A Robin wall in a quadratic potential

(a) A particle on x > 0, with ψ′(0) = −(3/2)ψ(0), has H = −d²/dx² + V with V = 2x² (ħ²/2m = 1). Enclose its lowest energy E₀.
(b) As in (a), with V = 4x².
(c) As in (a), with V = 9x².

Bounds are rounded outwards (lower ones down, upper ones up). Gaps and percentages come from the rounded numbers as printed.

(a) The energy is ∫(ψ′² + Vψ²) − (3/2)ψ(0)². Completing the square with any W gives ∫((ψ′ + Wψ)² + Uψ²), with U = V + W′ − W², plus a boundary term. The boundary term is (W(0) − 3/2)ψ(0)², so W(0) = 3/2 gives E₀ ≥ inf U.

For W = 3/2, U = 2x² − 9/4, and
  U + 9/4 = 2x² ≥ 0
so E₀ ≥ −9/4 = −2.25.

With W = 3/2 + ax, inf U is largest near a = 0.382. For W = 3/2 + x/3, U = 2x² + 1/3 − (x²/9 + x + 9/4), and
  U + 41/20 = 17x²/9 − x + 2/15 = (15/8)(x − 4/15)² + x²/72 ≥ 0
so E₀ ≥ −41/20 = −2.05.

Upper bound. In this form of the energy a trial state needs no condition at 0. Take ψ = (1 + x)φ with φ = e^(−5x/2), so that ψ′/φ = −5x/2 − 3/2. Averaging over the normalized φ², ⟨xⁿ⁺¹⟩/⟨xⁿ⟩ = (n + 1)/5, so ⟨x⟩ = 1/5, ⟨x²⟩ = 2/25, ⟨x³⟩ = 6/125 and ⟨x⁴⟩ = 24/625. Then
  norm = ⟨x² + 2x + 1⟩ = 2/25 + 2/5 + 1 = 37/25
  kinetic = ⟨25x²/4 + 15x/2 + 9/4⟩ = 1/2 + 3/2 + 9/4 = 17/4
  potential = ⟨2x⁴ + 4x³ + 2x²⟩ = 48/625 + 24/125 + 4/25 = 268/625
Also ψ(0)²/∫φ² = 5, so E₀ ≤ (17/4 + 268/625 − 15/2)/(37/25) = −7053/3700 < −1.906.

So −2.050 ≤ E₀ ≤ −1.906, a gap of 43% of the height above the sum of min V and the bare contact level (0.335). Numerically (uncertified) E₀ ≈ −1.9155. On the same scale the lower bounds −2.250 and −2.050 miss it by 100% and 40%, and the upper by 2.8%.

(b) The boundary term is (W(0) − 3/2)ψ(0)², so W(0) = 3/2 gives E₀ ≥ inf U.

For W = 3/2, U = 4x² − 9/4, and
  U + 9/4 = 4x² ≥ 0
so E₀ ≥ −9/4 = −2.25.

With W = 3/2 + ax, inf U is largest near a = 0.690. For W = 3/2 + 2x/3, U = 4x² + 2/3 − (4x²/9 + 2x + 9/4), and
  U + 179/96 = 32x²/9 − 2x + 9/32 = (32/9)(x − 9/32)² ≥ 0
so E₀ ≥ −179/96 > −1.865.

Upper bound. Take ψ = (1 + 5x/3)φ with φ = e^(−3x), so that ψ′/φ = −5x − 4/3. Averaging over the normalized φ², ⟨xⁿ⁺¹⟩/⟨xⁿ⟩ = (n + 1)/6, so ⟨x⟩ = 1/6, ⟨x²⟩ = 1/18, ⟨x³⟩ = 1/36 and ⟨x⁴⟩ = 1/54. Then
  norm = ⟨25x²/9 + 10x/3 + 1⟩ = 25/162 + 5/9 + 1 = 277/162
  kinetic = ⟨25x² + 40x/3 + 16/9⟩ = 25/18 + 20/9 + 16/9 = 97/18
  potential = ⟨100x⁴/9 + 40x³/3 + 4x²⟩ = 50/243 + 10/27 + 2/9 = 194/243
Also ψ(0)²/∫φ² = 6, so E₀ ≤ (97/18 + 194/243 − 9)/(277/162) = −1367/831 < −1.645.

So −1.865 ≤ E₀ ≤ −1.645, a gap of 37% of the height above the sum of min V and the bare contact level (0.589). Numerically (uncertified) E₀ ≈ −1.6610. On the same scale the lower bounds −2.250 and −1.865 miss it by 100% and 35%, and the upper by 2.7%.

(c) The boundary term is (W(0) − 3/2)ψ(0)², so W(0) = 3/2 gives E₀ ≥ inf U.

For W = 3/2, U = 9x² − 9/4, and
  U + 9/4 = 9x² ≥ 0
so E₀ ≥ −9/4 = −2.25.

With W = 3/2 + ax, inf U is largest near a = 1.31. For W = 3/2 + 3x/2, U = 9x² + 3/2 − (9x²/4 + 9x/2 + 9/4), and
  U + 3/2 = 27x²/4 − 9x/2 + 3/4 = (27/4)(x − 1/3)² ≥ 0
so E₀ ≥ −3/2 = −1.5.

Upper bound. Take ψ = (1 + 9x/4)φ with φ = e^(−7x/2), so that ψ′/φ = −63x/8 − 5/4. Averaging over the normalized φ², ⟨xⁿ⁺¹⟩/⟨xⁿ⟩ = (n + 1)/7, so ⟨x⟩ = 1/7, ⟨x²⟩ = 2/49, ⟨x³⟩ = 6/343 and ⟨x⁴⟩ = 24/2401. Then
  norm = ⟨81x²/16 + 9x/2 + 1⟩ = 81/392 + 9/14 + 1 = 725/392
  kinetic = ⟨3969x²/64 + 315x/16 + 25/16⟩ = 81/32 + 45/16 + 25/16 = 221/32
  potential = ⟨729x⁴/16 + 81x³/2 + 9x²⟩ = 2187/4802 + 243/343 + 18/49 = 7353/4802
Also ψ(0)²/∫φ² = 7, so E₀ ≤ (221/32 + 7353/4802 − 21/2)/(725/392) < −1.115.

So −1.500 ≤ E₀ ≤ −1.115, a gap of 35% of the height above the sum of min V and the bare contact level (1.10). Numerically (uncertified) E₀ ≈ −1.1493. On the same scale the lower bounds −2.250 and −1.500 miss it by 100% and 32%, and the upper by 3.1%.